A renormalized lower bound for a spin-½ chain with XIX, XXZ and ZXX terms

Each site n ∈ ℤ has a spin ½, with Pauli matrices Xₙ, Yₙ, Zₙ, and

H = Σₙ [−XₙXₙ₊₂ − 0.5 (XₙXₙ₊₁Zₙ₊₂ + ZₙXₙ₊₁Xₙ₊₂)].

Bound the ground-state energy per site, e, by consistent marginals that a matrix-product tensor compresses.

Bounds are rounded outwards (lower ones down, upper ones up). Gaps come from the printed numbers.

Take the matrix-product state with A(↑) = [[6, 1], [−1, 2]] and A(↓) = [[−4, 1], [−1, −3]]. On the entries 11, 12, 22 of a symmetric M, its transfer map M → ΣAMAᵀ is [[52, 4, 2], [−2, 22, −1], [2, 2, 13]], with leading eigenvalue 51.82. Contracting with the left and right fixed points [[0.954, 0.066], [0.066, 0.046]] and [[0.954, −0.066], [−0.066, 0.046]] (shown rounded) gives ⟨XₙXₙ₊₂⟩ = 0.87227, ⟨XₙXₙ₊₁Zₙ₊₂⟩ = 0.32560 and ⟨ZₙXₙ₊₁Xₙ₊₂⟩ = 0.32560, so e ≤ −1.1978. Bond dimension χ = 32 gives e ≤ −1.201246. The best product state found has −1.185185, which puts the correlation energy at about 0.016061. Gaps to −1.201246, in brackets below, are fractions of that.

Minimizing the energy over density matrices of a window whose left and right marginals agree gives e ≥ −1.415 on 3 sites (13×), −1.367 on 4 (10×), −1.2110 on 5 (61%), −1.2072 on 6 (37%), −1.2072 on 7 (37%) and −1.2072 on 8 (37%), the last in 7 s.

Beyond six sites, keep only ω = (1⊗W⊗1)ρ(1⊗W⊗1)ᵀ, of side 4χ², where W sends the inner spins to the product of their matrices: ↑↑ → [[35, 8], [−8, 3]], ↑↓ → [[−25, 3], [2, −7]], ↓↑ → [[−25, −2], [−3, −7]], ↓↓ → [[15, −7], [7, 8]], and so on. If R and L multiply in one more spin's matrix on the right and on the left, the next length's ω′ ⪰ 0 has tr_right ω′ = (1⊗R)ω(1⊗R)ᵀ and tr_left ω′ = (L⊗1)ω(L⊗1)ᵀ. The state is also averaged over the rotation by π about z, which the six-site ρ must respect. The true state meets all these conditions whatever the tensor, so each entry below is a lower bound on e. A column ends when it stalls, closes the gap or grows costly.

sites | side of ρ | the tensor above | a χ = 3 tensor with energy −1.201225 | a χ = 4 tensor with energy −1.201231
8 | 256 | −1.2072 (37%), 0.09 s | −1.2072 (37%), 0.2 s | −1.2072 (37%), 2 s
12 | 4096 | −1.2062 (31%), 0.1 s | −1.20193 (4.3%), 0.9 s | −1.20170 (2.8%), 9 s
16 | 65536 | −1.2061 (30%), 0.2 s | −1.20173 (3.0%), 2 s | −1.20136 (0.71%), 16 s
24 | 2²⁴ | not run | −1.20173 (3.0%), 4 s | −1.201328 (0.51%), 33 s

Compression leaves a gap of 0.000082 at best in this table, 73 times smaller than the 0.005954 of eight full sites. A random χ = 2 tensor gives −1.2070 (36%) on 12 sites. Altogether −1.201328 ≤ e ≤ −1.201246. The lower bound comes from the table's entry for 24 sites and χ = 4, and the upper from the state with χ = 32, by separate certificates that are not printed.

uncertified mean | optimum on 24 sites, χ = 4 | a trial state of large χ
XₙXₙ₊₂ | 0.8625 | 0.8629
XₙXₙ₊₁Zₙ₊₂ | 0.3388 | 0.3384
ZₙXₙ₊₁Xₙ₊₂ | 0.3388 | 0.3384